Which occupied and virtual blocks of T1 and T2 matter: 10 electrons in 8 orbitals of the molecule CS[SiH3] with its C–H6 bond stretched to 2.20 Å

The molecule CH₆SSi (SMILES CS[SiH3]), with its C–H6 bond stretched from 1.09 to 2.20 Å. Bond lengths in Å: C–S 1.82; S–Si 2.14. We keep 10 electrons in 8 localized RHF/def2-SVP orbitals, and freeze the other 32. Filled in the mean field: 1 = σ(C–S), 2 = σ(S–Si), 3 = sp(S), 4 = p(S), 5 = σ(C–H6). Empty: 6 = σ*(C–H6), 7 = σ*(S–Si), 8 = σ*(C–S).

H = Σ h_pq E_pq + ½ Σ (pq|rs)(E_pq E_rs − δ_qr E_ps), where E_pq = a_p†a_q + b_p†b_q, and a and b annihilate up and down electrons. Our bounds are for this finite model, defined by these rounded integrals, with h_pq = h_qp, (pq|rs) = (qp|rs) = (rs|pq) and all others zero. Repulsion integrals under 15 were replaced by their mean field. All energies are in millihartree.
h11 = −4046, h22 = −3802, h33 = −3814, h44 = −3549, h55 = −2550, h66 = −2571, h77 = −2545, h88 = −3279, h12 = −145, h13 = −193, h14 = −4, h15 = −48, h16 = −35, h18 = 217, h23 = −236, h24 = 1, h25 = −8, h26 = 15, h27 = −474, h28 = 53, h35 = 65, h36 = 8, h37 = −52, h38 = 162, h45 = 102, h46 = −147, h56 = −426, h58 = −158, h67 = −14, h68 = −42, h78 = −28
(11|11) = 608, (11|22) = 355, (11|33) = 363, (11|44) = 380, (11|55) = 295, (11|66) = 350, (11|77) = 275, (11|88) = 522, (22|22) = 570, (22|33) = 368, (22|44) = 401, (22|55) = 194, (22|66) = 211, (22|77) = 398, (22|88) = 347, (33|33) = 571, (33|44) = 436, (33|55) = 182, (33|66) = 208, (33|77) = 298, (33|88) = 379, (44|44) = 447, (44|55) = 203, (44|66) = 228, (44|77) = 304, (44|88) = 369, (55|55) = 430, (55|66) = 429, (55|77) = 170, (55|88) = 286, (66|66) = 471, (66|77) = 181, (66|88) = 347, (77|77) = 357, (77|88) = 270, (88|88) = 499
(12|12) = 18, (13|13) = 22, (14|14) = 24, (16|16) = 16, (18|18) = 128, (23|23) = 21, (24|24) = 38, (27|27) = 74, (28|28) = 18, (34|34) = 71, (37|37) = 27, (38|38) = 43, (46|46) = 17, (48|48) = 19, (56|56) = 156, (68|68) = 20
(11|12) = 31, (11|13) = 33, (11|18) = 43, (11|27) = 64, (11|28) = −27, (11|35) = −17, (11|38) = −58, (11|45) = −28, (11|56) = 108, (11|58) = 24, (22|17) = 15, (22|18) = −68, (22|23) = 35, (22|26) = −15, (22|27) = 44, (22|28) = −15, (22|37) = 44, (22|46) = 37, (22|56) = 35, (22|58) = 19, (33|17) = −15, (33|18) = −87, (33|27) = 88, (33|28) = 16, (33|36) = 30, (33|37) = −21, (33|46) = 48, (33|56) = 41, (33|58) = 23, (33|78) = 22, (44|13) = 16, (44|18) = −67, (44|23) = 23, (44|27) = 73, (44|46) = 43, (44|56) = 41, (44|58) = 20, (55|15) = 18, (55|16) = 18, (55|18) = 62, (55|36) = −19, (55|38) = −23, (55|46) = −39, (55|56) = −24, (66|15) = 16, (66|18) = 87, (66|27) = 18, (66|36) = −18, (66|38) = −29, (66|46) = −42, (66|56) = 18, (77|18) = −44, (77|37) = 26, (77|46) = 24, (77|56) = 23, (88|12) = 16, (88|13) = 17, (88|18) = 44, (88|27) = 65, (88|28) = −15, (88|38) = −36, (88|45) = −23, (88|56) = 109, (88|58) = 18
(12|28) = −16, (13|38) = −27, (14|34) = 17, (14|48) = −16, (15|18) = 15, (16|68) = 15, (18|27) = −26, (18|46) = −31, (18|56) = 46, (23|27) = 15, (23|37) = 19, (23|38) = 16, (24|34) = 27, (34|36) = 16, (37|38) = 16, (45|56) = −27

We want the energy E of the lowest singlet to within 0.5, using only some blocks of the three-index conditions. A block takes each factor from one class of the mean field's orbitals: occupied (o), {1,2,3,4,5}; virtual (v), {6,7,8}. The variational 2-RDM (two-electron reduced density matrix) lower bound, or bootstrap, is a semidefinite program. Its unknowns are the one- and two-body moments (expectation values), and it minimizes ⟨H⟩ under conditions that the true state meets. The moments that it finds, the minimizer, need not be those of any state. They can be taken real, and averaged over spin rotations. We start with the sum rules ⟨N⟩ = 10, ⟨E_pq N⟩ = 10⟨E_pq⟩ and ⟨S²⟩ = 0, and with ⟨O†O⟩ ≥ 0 for every O that removes two electrons (the P condition), adds two (Q) or moves one (G). At each step we try further conditions, shortlist them, and from that list keep the cheapest that meets the target, or else the cheapest that gains at least two thirds as much as the best. A new block can be a matrix of its own, or share one with other blocks, which adds the entries between them. If it joins the last matrix that we kept, we count only the rise in cost.

For orbital 1, say, α1 = a1†a1, β1 = b1†b1, α1′ = 1 − α1, n1 = E11, m1 = 2 − n1, S1 is its spin, and z1 projects on zero occupation. A configuration lists the number of electrons in each orbital. The upper bound comes from a trial state, here the lowest singlet eigenvector, at −20657.56. Its main configurations, with their weights rounded down, are 22222000 86.9%, 22220200 10.0%, 02222002 0.69%, 22211200 0.33%, 20222020 0.31%, 22221100 0.31%. Numbers are computed in floating point unless they are called proved. Proved bounds are rounded outwards. Unproved energies and gains can be off by 1 in their last digit, as we round them so that they add up. Working uses the printed numbers, an expectation value given without working uses the unrounded moments, and a 0 may be a small number rounded.

Step 1. P, Q and G give −20661.40, which leaves a gap of 3.84. We show a few of the moments, rounded, in units of 10⁻⁴. We mostly pick ones that differ a lot from the trial state's, or that a test below depends on.
moment | meaning | trial state | minimizer
m1n6 | holes in σ(C–S) times electrons in σ*(C–H6) | 110 | 227
m1n8 | holes in σ(C–S) times electrons in σ*(C–S) | 395 | 464
m2n7 | holes in σ(S–Si) times electrons in σ*(S–Si) | 169 | 214
m5n7 | holes in σ(C–H6) times electrons in σ*(S–Si) | 34 | 227
n6n7 | electrons in σ*(C–H6) times electrons in σ*(S–Si) | 33 | 248
E81E64 | electrons from σ(C–S) to σ*(C–S) and from p(S) to σ*(C–H6) | 923 | 1061
E81E65 | electrons from σ(C–S) to σ*(C–S) and from σ(C–H6) to σ*(C–H6) | −869 | −1049
Against the trial state, the minimizer changes the terms of H that move no electrons by +7.6. Among the others, it saves most on moving two electrons from σ(C–S) and σ(C–H6) to σ*(C–H6) and σ*(C–S) (−1.7), then two electrons from σ(C–S) and p(S) to σ*(C–H6) and σ*(C–S) (−0.9), then a pair from σ(C–S) to σ*(C–H6) (−0.7).
With K = n6 + n7 + n8 electrons excited, ⟨K(K − 1)⟩/⟨K⟩ would be 1 for double excitations alone. It is 1.05 in the trial state and 1.34 in the minimizer, whose excitations come in larger bunches.

To find the numbered tests, we scan thousands of simple three-index inequalities at the minimizer, and pick a few that it breaks, favouring short ones with a large estimated gain.

Erdahl's T2 condition is ⟨O†O + OO†⟩ ≥ 0 for any sum O of products of a creator followed by two annihilators. The three-body terms cancel.
(1) This tests a diagonal element of T2 on σ(S–Si), σ*(C–H6) and σ*(S–Si), with u = b6†a2a7, writing (u,v) for ⟨u†v + vu†⟩.
(u,u) = ⟨α2β6′α7 + α2′β6α7′⟩ = ⟨½ n7 + ¼ m2n6 − ¼ m2n7 − ¼ n6n7 + ⅓ S2·S6 + ⅓ S2·S7 + ⅓ S6·S7⟩ = ½(165) + ¼(98) − ¼(214) − ¼(248) + ⅓(−2) + ⅓(−18) + ⅓(−18) ≈ −21.2, which is impossible. The trial state gives 8.

T1 is like T2, but for products of three annihilators.
(2) This tests a diagonal element of T1 on σ(C–S), σ*(C–H6) and σ*(C–S), with u = a1a6a8.
(u,u) = ⟨α1α6α8 + α1′α6′α8′⟩ = ⟨½ m1 − ¼ m1n6 − ¼ m1n8 + ¼ n6n8 + ⅓ S1·S6 + ⅓ S1·S8 + ⅓ S6·S8⟩ = ½(271) − ¼(227) − ¼(464) + ¼(177) + ⅓(−9) + ⅓(−51) + ⅓(2) ≈ −12.3, which is impossible. The trial state gives 2.

A condition's cost is its number of Lagrange multipliers: one for an equation or inequality, and r(r + 1)/2 for each spin block with r rows, which makes 6304 for P, Q and G. Its least eigenvalue is that of its matrix at the current minimizer, in the moments' units, with a row for each distinct product of operators. Its gain is the rise in the bound when we add it and solve again.
condition | cost | least eigenvalue | gain
T1 on ooo | 875 | 8737 | 0.00
T1 on oov | 3315 | −21 | 0.21
T1 on ovv | 1155 | −20 | 0.11
T1 on vvv | 37 | 8685 | 0.00
T2 on o†oo | 9150 | −4.3 | 0.02
T2 on o†ov | 14175 | −25 | 0.34
T2 on o†vv | 1155 | 8676 | 0.00
T2 on v†oo | 3315 | 8710 | 0.00
T2 on v†ov | 5130 | −27 | 0.20
T2 on v†vv | 423 | −4.9 | 0.00
We keep T2 on o†ov, and the gap falls to 3.50.

Step 2.
moment | meaning | trial state | minimizer
n6n7 | electrons in σ*(C–H6) times electrons in σ*(S–Si) | 33 | 186
n7n8 | electrons in σ*(S–Si) times electrons in σ*(C–S) | 17 | 180
E76E87 | electrons from σ*(C–H6) to σ*(S–Si) and from σ*(S–Si) to σ*(C–S) | −1 | 38
E81E64 | electrons from σ(C–S) to σ*(C–S) and from p(S) to σ*(C–H6) | 923 | 1040
E81E65 | electrons from σ(C–S) to σ*(C–S) and from σ(C–H6) to σ*(C–H6) | −869 | −1033
⟨K(K − 1)⟩/⟨K⟩ is 1.32, against 1.05 in the trial state.

(3) This tests the amplitude for moving an electron from σ*(C–H6) to σ*(C–S) with the T2 operators u = E67a2, v = E82a7 and w = E87a2.
(u,u) = ⟨n7 + ½ m2n6 − ½ m2n7 − ½ n6n7 − 2 S6·S7⟩ = 41
(v,v) = ⟨n7 − ½ m2n7 + ½ m2n8 − ½ n7n8 − 2 S2·S8⟩ = 11
(w,w) = ⟨n7 − ½ m2n7 + ½ m2n8 − ½ n7n8 − 2 S7·S8⟩ = 18
(u,v) = ⟨−½ E82E26 − ½ E76E87⟩ = −25
(u,w) = ⟨½ E86m2 + E76E87⟩ = 46
(v,w) = ⟨−½ n7 + ¼ m2n7 − ¼ m2n8 + ¼ n7n8 − S2·S7 + S2·S8 + S7·S8⟩ = 9
For O = u + v − w, (O,O) = 41 + 11 + 18 + 2(−25) − 2(46) − 2(9) = −90, which is impossible. The trial state gives 95.

(4) This tests the amplitude for moving an electron from σ*(C–H6) to σ*(C–S) with the T2 operators u = b6†a2b7, v = b6†b2a7 and w = a8†a2a7.
(u,u) = ⟨α2β6′β7 + α2′β6β7′⟩ = ⟨½ n7 + ¼ m2n6 − ¼ m2n7 − ¼ n6n7 + ⅓ S2·S6 − ⅓ S2·S7 − ⅓ S6·S7⟩ = 15
(v,v) = ⟨β2β6′α7 + β2′β6α7′⟩ = ⟨½ n7 + ¼ m2n6 − ¼ m2n7 − ¼ n6n7 − ⅓ S2·S6 − ⅓ S2·S7 + ⅓ S6·S7⟩ = 6
(w,w) = ⟨α2α7α8′ + α2′α7′α8⟩ = ⟨½ n7 − ¼ m2n7 + ¼ m2n8 − ¼ n7n8 + ⅓ S2·S7 − ⅓ S2·S8 − ⅓ S7·S8⟩ = 1
(u,v) = ⟨−a2†b7†b2a7⟩ = ⟨⅔ S2·S7⟩ = −12
(u,w) = ⟨a8†b7†b6a7⟩ = ⟨⅙ E86n7 + ⅓ E76E87⟩ = 14
(v,w) = ⟨a8†b2†b6a2⟩ = ⟨−⅙ E86m2 + ⅓ E82E26⟩ = 1
For O = u + v − w, (O,O) = 15 + 6 + 1 + 2(−12) − 2(14) − 2(1) = −32, which is impossible. The trial state gives 26.9.

From here on we list a block on its own only if its least eigenvalue is negative, and among the six lowest for single blocks. We try only a few shared matrices: up to five that add a block to the last matrix that we kept and, from step 3, up to two that pair new blocks of the other type, T1 or T2. Where there are more to choose from, we compare their least eigenvalues, and favour low ones. We solve with 14 conditions, and list 10.
condition | cost | least eigenvalue | gain
T1 on oov | 3315 | −9.0 | 0.07
T1 on ovv | 1155 | −11 | 0.03
T2 on o†oo | 9150 | −0.99 | 0.00
T2 on v†ov | 5130 | −20 | 0.13
T2 on v†vv | 423 | −2.3 | 0.00
T2 on o†ov and o†oo in one matrix | 31650 | −16 | 0.44
T2 on o†ov and o†vv in one matrix | 9030 | −6.9 | 0.04
T2 on o†ov and v†oo in one matrix | 16815 | −20 | 0.44
T2 on o†ov and v†ov in one matrix | 22005 | −25 | 0.66
T2 on o†ov and v†vv in one matrix | 5148 | −16 | 0.21
We keep T2 on o†ov and v†oo in one matrix, and the gap falls to 3.06.

Step 3.
moment | meaning | trial state | minimizer
n6n7 | electrons in σ*(C–H6) times electrons in σ*(S–Si) | 33 | 129
n7n8 | electrons in σ*(S–Si) times electrons in σ*(C–S) | 17 | 141
E81 | an electron from σ(C–S) to σ*(C–S) | −171 | −183
E76E87 | electrons from σ*(C–H6) to σ*(S–Si) and from σ*(S–Si) to σ*(C–S) | −1 | 39
E81E65 | electrons from σ(C–S) to σ*(C–S) and from σ(C–H6) to σ*(C–H6) | −869 | −1020
⟨K(K − 1)⟩/⟨K⟩ is 1.23, against 1.05 in the trial state.

T2′ extends T2 by letting each of its two squares add its own single annihilators, on any of the same orbitals, to O.
(5) This tests the amplitude for moving an electron from σ*(C–H6) to σ*(C–S) with the T2′ operators u = E87a2, v = E67a2 and w = m3a2.
(u,u) = ⟨n7 − ½ m2n7 + ½ m2n8 − ½ n7n8 − 2 S7·S8⟩ = 157 − ½(212) + ½(85) − ½(141) − 2(−1) = 25
(v,v) = ⟨n7 + ½ m2n6 − ½ m2n7 − ½ n6n7 − 2 S6·S7⟩ = 157 + ½(73) − ½(212) − ½(129) − 2(−15) = 53
(w,w) = ⟨m3 + 2 z3⟩ = 70 + 2(24) = 118
(u,v) = ⟨½ E86m2 + E76E87⟩ = ½(12) + 39 = 45
(u,w) = ⟨E87m3⟩ = 31
(v,w) = ⟨E76m3⟩ = 0
For O = 3u − 2v − w, (O,O) = 9(25) + 4(53) + 118 − 12(45) − 6(31) + 4(0) = −171, which is impossible. The trial state gives 323.

We solve with 14 conditions, and list 10.
condition | cost | least eigenvalue | gain
T1 on oov | 3315 | −3.9 | 0.02
T1 on ovv | 1155 | −1.9 | 0.01
T2 on v†ov | 5130 | −16 | 0.08
T2 on v†vv | 423 | −1.6 | 0.00
T2 on o†ov, v†oo and o†oo in one matrix | 42525 | −19 | 0.83
T2 on o†ov, v†oo and o†vv in one matrix | 12855 | −13 | 0.21
T2 on o†ov, v†oo and v†ov in one matrix | 30105 | −22 | 0.94
T2 on o†ov, v†oo and v†vv in one matrix | 7443 | −28 | 0.82
T1 on oov and ovv in one matrix | 8295 | −25 | 0.46
T1 on ooo and ovv in one matrix | 3980 | −11 | 0.28
We keep T2 on o†ov, v†oo and v†vv in one matrix, and the gap falls to 2.24.

Step 4.
moment | meaning | trial state | minimizer
m5n7 | holes in σ(C–H6) times electrons in σ*(S–Si) | 34 | 98
n6n7 | electrons in σ*(C–H6) times electrons in σ*(S–Si) | 33 | 103
n7n8 | electrons in σ*(S–Si) times electrons in σ*(C–S) | 17 | 77
E81 | an electron from σ(C–S) to σ*(C–S) | −171 | −183
E81E65 | electrons from σ(C–S) to σ*(C–S) and from σ(C–H6) to σ*(C–H6) | −869 | −1003
Against the trial state, the minimizer changes the terms of H that move no electrons by +6.31. Among the others, it saves most on moving two electrons from σ(C–S) and σ(C–H6) to σ*(C–H6) and σ*(C–S) (−1.23), then an electron from σ(C–S) to σ*(C–S) (−0.76), then a pair from σ(C–H6) to σ*(C–H6) (−0.64).

We solve with 12 conditions, and list 6.
condition | cost | least eigenvalue | gain
T1 on oov | 3315 | −1.1 | 0.01
T2 on o†ov, v†oo, v†vv and o†oo in one matrix | 46350 | −17 | 0.79
T2 on o†ov, v†oo, v†vv and o†vv in one matrix | 14205 | −13 | 0.18
T2 on o†ov, v†oo, v†vv and v†ov in one matrix | 32940 | −26 | 0.99
T1 on oov and ovv in one matrix | 8295 | −23 | 0.20
T1 on ooo and oov in one matrix | 7490 | −1.6 | 0.01
We keep T2 on o†ov, v†oo, v†vv and v†ov in one matrix, and the gap falls to 1.25.

Step 5.
moment | meaning | trial state | minimizer
m4 | holes in p(S) | 75 | 92
n8 | electrons in σ*(C–S) | 271 | 295
n6n7 | electrons in σ*(C–H6) times electrons in σ*(S–Si) | 33 | 61
E81E64 | electrons from σ(C–S) to σ*(C–S) and from p(S) to σ*(C–H6) | 923 | 998
E81E65 | electrons from σ(C–S) to σ*(C–S) and from σ(C–H6) to σ*(C–H6) | −869 | −950

We solve with 10 conditions, and list 4.
condition | cost | least eigenvalue | gain
T2 on o†ov, v†oo, v†vv, v†ov and o†oo in one matrix | 59850 | −13 | 0.82
T2 on o†ov, v†oo, v†vv, v†ov and o†vv in one matrix | 18930 | −9.7 | 0.38
T1 on oov and ovv in one matrix | 8295 | −2.3 | 0.01
T1 on ooo and ovv in one matrix | 3980 | 0.34 | 0.00
The last addition has cut the gain of T1 on oov and ovv in one matrix from 0.20 to 0.01. We keep T2 on o†ov, v†oo, v†vv, v†ov and o†oo in one matrix, and the gap falls to 0.43.

These five additions cost 131223, and meet the target. For comparison, P, Q and G would leave 1.91 with all of T1 at a cost of 15792, or 0.16 with all of T2′ at a cost of 164856.

For the conditions that we kept, the Lagrange multipliers write H as a constant plus terms with nonnegative expectation values (a sum-of-squares certificate, too long to print). Rounding them and the trial state, checking in exact arithmetic and rounding the result outwards proves −20657.99 ≤ E ≤ −20657.55.
Evaluating the certificate in the trial state shows where the remaining gap is, rounded so as to add up: 0.04 in Q, 0.02 in G and 0.37 in T2 on o†ov, v†oo, v†vv, v†ov and o†oo in one matrix. The other condition has under 0.01.